20 free fermions in a floor plan of eleven rectangles

· · A B C ·
D E F G H I
J · · K · ·

The lettered columns are 1, 2, 1, 1, 3 and 3 wide, and the rows, from the top, 3, 3 and 1 high. Spinless fermions fill the lowest 20 levels λₙ of the continuum −∇² in their union, which has hard walls. Bound each level and the total energy. Is Weyl's two-term formula a bound?

Bounds are rounded outwards (lower ones down, upper ones up). Gaps and percentages come from the printed numbers.

With area 50, the Li–Yau bound on the sum is 2π×20²/50 ≥ 50.26. Cutting the region into rectangles, and freeing each side that isn't entirely wall, lowers every level. A rectangle's levels are π² times the sum of (half-waves/length)² along x and y:

piece | size | hard on | levels/π²
ABC | 5×3 | left, right, top | (1/5)² + (1/6)² = 61/900; (2/5)² + (1/6)² = 169/900; (1/5)² + (1/2)² = 29/100; (3/5)² + (1/6)² = 349/900; (2/5)² + (1/2)² = 41/100; too high: (3/5)² + (1/2)² = 61/100
DJ | 1×4 | left, bottom, top | (1/2)² + (1/4)² = 5/16; too high: (1/2)² + (1/2)² = 1/2
E | 2×3 | bottom, top | 0 + (1/3)² = 1/9; (1/2)² + (1/3)² = 13/36; 0 + (2/3)² = 4/9; too high: (1/2)² + (2/3)² = 25/36
FGH | 5×3 | no side | 0 + 0 = 0; (1/5)² + 0 = 1/25; 0 + (1/3)² = 1/9; (1/5)² + (1/3)² = 34/225; (2/5)² + 0 = 4/25; (2/5)² + (1/3)² = 61/225; (3/5)² + 0 = 9/25; 0 + (2/3)² = 4/9; (3/5)² + (1/3)² = 106/225; too high: (1/5)² + (2/3)² = 109/225
I | 3×3 | right, bottom, top | (1/6)² + (1/3)² = 5/36; (1/2)² + (1/3)² = 13/36; too high: (1/6)² + (2/3)² = 17/36
K | 1×1 | left, right, bottom | too high: 1 + (1/2)² = 5/4

Hard partitions raise every level:

piece | size | levels/π²
ABC | 5×3 | (1/5)² + (1/3)² = 34/225; (2/5)² + (1/3)² = 61/225; (3/5)² + (1/3)² = 106/225; (1/5)² + (2/3)² = 109/225; (2/5)² + (2/3)² = 136/225; (4/5)² + (1/3)² = 169/225; too high: (3/5)² + (2/3)² = 181/225
DEFGHI | 11×3 | (1/11)² + (1/3)² = 130/1089; (2/11)² + (1/3)² = 157/1089; (3/11)² + (1/3)² = 202/1089; (4/11)² + (1/3)² = 265/1089; (5/11)² + (1/3)² = 346/1089; (6/11)² + (1/3)² = 445/1089; (1/11)² + (2/3)² = 493/1089; (2/11)² + (2/3)² = 520/1089; (7/11)² + (1/3)² = 562/1089; (3/11)² + (2/3)² = 565/1089; (4/11)² + (2/3)² = 628/1089; (8/11)² + (1/3)² = 697/1089; (5/11)² + (2/3)² = 709/1089; (6/11)² + (2/3)² = 808/1089; too high: (9/11)² + (1/3)² = 850/1089
J, K | 1×1 | too high: 1 + 1 = 2

Crouzeix–Raviart levels μₙ on triangles of diameter at most h give 1/λₙ ≤ 1/μₙ + (0.1893h)² (Liu). This proves λ₂₃ ≥ 7.46, which lets the Lehmann–Goerisch method turn 22 piecewise polynomial Ritz functions into lower bounds. Level by level, there are four lower bounds and two upper ones:

n | ≥ cut | ≥ enclosing 11×7 box | ≥ Liu | ≥ Lehmann | ≤ Ritz | ≤ partitioned
1 | 0 | 0.282 | 0.575 | 0.57854 | 0.57855 | 1.179
2 | 0.394 | 0.527 | 1.224 | 1.23400 | 1.23401 | 1.423
3 | 0.668 | 0.887 | 1.292 | 1.29773 | 1.29774 | 1.492
4 | 1.096 | 0.935 | 1.744 | 1.75349 | 1.75351 | 1.831
5 | 1.096 | 1.131 | 1.958 | 1.96981 | 1.96982 | 2.402
6 | 1.370 | 1.506 | 2.472 | 2.48975 | 2.48976 | 2.676
7 | 1.491 | 1.539 | 2.731 | 2.75306 | 2.75307 | 3.136
8 | 1.579 | 1.894 | 2.927 | 2.95723 | 2.95725 | 4.034
9 | 1.853 | 2.110 | 3.595 | 3.63271 | 3.63273 | 4.469
10 | 2.675 | 2.139 | 3.930 | 3.98493 | 3.98496 | 4.650
11 | 2.862 | 2.240 | 3.982 | 4.02784 | 4.02787 | 4.713
12 | 3.084 | 2.546 | 4.485 | 4.53942 | 4.53948 | 4.782
13 | 3.553 | 2.844 | 4.847 | 4.91350 | 4.91359 | 5.094
14 | 3.564 | 3.117 | 4.857 | 4.92080 | 4.92085 | 5.121
15 | 3.564 | 3.137 | 4.948 | 5.01460 | 5.01466 | 5.692
16 | 3.827 | 3.304 | 5.572 | 5.66212 | 5.66229 | 5.966
17 | 4.046 | 3.548 | 5.649 | 5.73885 | 5.73893 | 6.317
18 | 4.386 | 3.742 | 5.949 | 6.04739 | 6.04750 | 6.426
19 | 4.386 | 3.851 | 6.565 | 6.69397 | 6.69447 | 7.323
20 | 4.649 | 3.956 | 6.661 | 6.77741 | 6.77803 | 7.414

Below, bracketing sums the cut and partitioned columns, and the finer Liu row and the last row sum theirs. The other rows are separate runs. Rows with a polynomial degree use Lehmann–Goerisch and Ritz, on meshes that are plain or graded towards the re-entrant corners. Liu's totals are compared with the last upper bound.

method | size | total ≥ | total ≤ | gap/upper | time
bracketing | 6 and 4 pieces | 50.1 | 86.2 | 42% | –
Liu, h = 0.90 | 534 edges | 64.14 | – | 17% | 90 ms
Liu, h = 0.23 | 8904 edges | 75.96 | – | 1.3% | 1.9 s
degree 2 | 159 functions | no bound, as Ritz value 22 is 8.057 | 80.33 | – | 20 ms
degree 3 | 379 functions | 73.8 | 77.4 | 4.7% | 50 ms
degree 3, graded | 907 functions | 75.4 | 77.2 | 2.3% | 0.1 s
degree 5, graded | 4101 functions | 76.9871 | 76.9891 | 0.0026% | 0.5 s

With perimeter 38, Weyl's (50λ − 38√λ)/(4π) = n − 1/2 gives 0.809, 1.21, 1.59, 1.94, 2.28, 2.61, 2.94, 3.26, 3.57, 3.89, 4.20, 4.50, 4.81, 5.11, 5.41, 5.71, 6.01, 6.31, 6.60, 6.90. It is over 0.6% too high for n = 1, 3, 4, 5, 6, 7, 8, 11, 14, 15, 16, 17, 18 and 20 and over 0.6% too low for n = 2, 9, 10, 12, 13 and 19, so it bounds the levels from neither side. Its total is 79.7.